Is Seidl's plan optimal for four electrons with a softened Coulomb repulsion?

On a continuous line, the unit cells from x = 0 to 11 have constant densities ρ = A 0.15, B 0.25, C 0.35, D 0.45, E 0.55, F 0.55, G 0.5, H 0.45, J 0.35, K 0.25, L 0.15. Pairs at distance d repel with w = 1/√(d² + 2.25). V is the least mean repulsion of any plan, a joint distribution of the 4 positions with density ρ.

Bounds on V are rounded outwards (lower ones down, upper ones up), and percentages come from the printed numbers. Numbers after “at least” are rounded down, and those after “within” up, as is the constant κ.

With ∫xρ = 21.95 and ∫x²ρ ≈ 147.233, the mean d² of a pair is at most (2/3)(147.233 − 481.803/4) ≈ 17.85, which would need a fixed centre of mass. As w is falling and convex in d², V ≥ 1.338.

The running totals of ρ are 0.15, 0.4, 0.75, 1.2, 1.75, 2.3, 2.8, 3.25, 3.6, 3.85, 4. Seidl's plan puts particles where they reach t, t + 1, t + 2 and t + 3, for t uniform in (0, 1), moving linearly through
t | positions | repulsion, at the unrounded positions
0 | 0, 3.56, 5.45, 7.44 | 1.622
0.15 | 1, 3.89, 5.73, 7.78 | 1.708
0.2 | 1.2, 4, 5.82, 7.89 | 1.722
0.25 | 1.4, 4.09, 5.91, 8 | 1.734
0.3 | 1.6, 4.18, 6, 8.14 | 1.742
0.4 | 2, 4.36, 6.2, 8.43 | 1.758
0.6 | 2.57, 4.73, 6.6, 9 | 1.756
0.75 | 3, 5, 6.9, 9.6 | 1.731
0.8 | 3.11, 5.09, 7, 9.8 | 1.717
0.85 | 3.22, 5.18, 7.11, 10 | 1.704
1 | 3.56, 5.45, 7.44, 11 | 1.619
Integrating over t gives V ≤ 1.71675. The plan would be optimal if w were convex in d, but w is concave below d ≈ 1.06. The tangent at d = 1.91 stays under w down to 0, and using it on that stretch makes w convex and gives V ≥ 1.71665. The two differ because neighbours come within 1.82.

A plan on cell centres becomes a continuous one, with the same distances, when all particles slide together across their cells. This one gives V ≤ 1.747:
probability | cells | d | repulsion, rounded
0.15 | ADFH | 3, 5, 7, 2, 4, 2 | 0.298 + 0.192 + 0.140 + 0.400 + 0.234 + 0.400 = 1.664
0.05 | BDFH | 2, 4, 6, 2, 4, 2 | 0.400 + 0.234 + 0.162 + 0.400 + 0.234 + 0.400 = 1.830
0.05 | BEFH | 3, 4, 6, 1, 3, 2 | 0.298 + 0.234 + 0.162 + 0.555 + 0.298 + 0.400 = 1.947
0.05 | BEFJ | 3, 4, 7, 1, 4, 3 | 0.298 + 0.234 + 0.140 + 0.555 + 0.234 + 0.298 = 1.759
0.1 | BEGJ | 3, 5, 7, 2, 4, 2 | 0.298 + 0.192 + 0.140 + 0.400 + 0.234 + 0.400 = 1.664
0.2 | CEGJ | 2, 4, 6, 2, 4, 2 | 0.400 + 0.234 + 0.162 + 0.400 + 0.234 + 0.400 = 1.830
0.15 | CEGK | 2, 4, 7, 2, 5, 3 | 0.400 + 0.234 + 0.140 + 0.400 + 0.192 + 0.298 = 1.664
0.05 | DFGK | 2, 3, 6, 1, 4, 3 | 0.400 + 0.298 + 0.162 + 0.555 + 0.234 + 0.298 = 1.947
0.05 | DFHK | 2, 4, 6, 2, 4, 2 | 0.400 + 0.234 + 0.162 + 0.400 + 0.234 + 0.400 = 1.830
0.15 | DFHL | 2, 4, 7, 2, 5, 3 | 0.400 + 0.234 + 0.140 + 0.400 + 0.192 + 0.298 = 1.664

For a lower bound, take any plan and round each coordinate up or down at random, independently and without bias, to a mesh of spacing h. That adds a variance of h²/6 on average, so if w″ ≤ κ the repulsion rises by at most κh²/6 for each pair, or κh² in all. Here w″ peaks at d² = 3.375, and κ = 0.06 suffices. Whatever the plan, each cell's weight goes equally to its ends, giving node occupations m. So for any potential u on the nodes, the rounded plan costs at least the mesh bound, Σmu + min(repulsion − Σu), minimized over all their configurations. For h = 1, with an optimal u rounded:
x = 0, 1, 2, 3, 4, 5, 6, 7, 8, 9, 10, 11: m = 0.075, 0.2, 0.3, 0.4, 0.5, 0.55, 0.525, 0.475, 0.4, 0.3, 0.2, 0.075; u = 0.03, 0.141, 0.307, 0.473, 0.709, 0.804, 0.774, 0.679, 0.444, 0.277, 0.111, 0
Rounded down, Σmu is 2.1202 and the minimum is −0.4046, with particles at 1, 4, 6 and 8.

Finer meshes, with upper bounds from sliding plans across cells of side h (the best of which stands for V in gap/V), give
h | nodes | mesh bound | κh², rounded up | V ≥ | V ≤ | gap/V | time
1 | 12 | 1.715 | 0.060 | 1.655 | 1.747 | 5.4% | 0.01 s
1/2 | 23 | 1.7198 | 0.0150 | 1.7048 | 1.7233 | 1.1% | 0.03 s
1/4 | 45 | 1.7176 | 0.0038 | 1.7138 | 1.7187 | 0.29% | 0.2 s
1/8 | 89 | 1.71682 | 0.00094 | 1.71588 | 1.71727 | 0.081% | 2 s

The best of these bounds are 1.71665 ≤ V ≤ 1.71675, so Seidl's plan is within 0.0059%, but not proved optimal. Changing the range in w = 1/√(d² + s), and taking the better of the mesh h = 1/8 and the bounds from Seidl's plan:
s | V ≥ | V ≤ | Seidl's plan | which is
0.25 | 1.9622 | 1.9623 | 1.9623 | optimal, as the tangent at d = 0.64 leaves w unchanged at all its distances
1 | 1.8549 | 1.8550 | 1.8550 | optimal, as the tangent at d = 1.28 leaves w unchanged at all its distances
6.25 | 1.44100 | 1.44133 | 1.44133 | within 0.023%, but not proved optimal
20.25 | 1.03601 | 1.03614 | 1.04204 | too high by at least 0.56%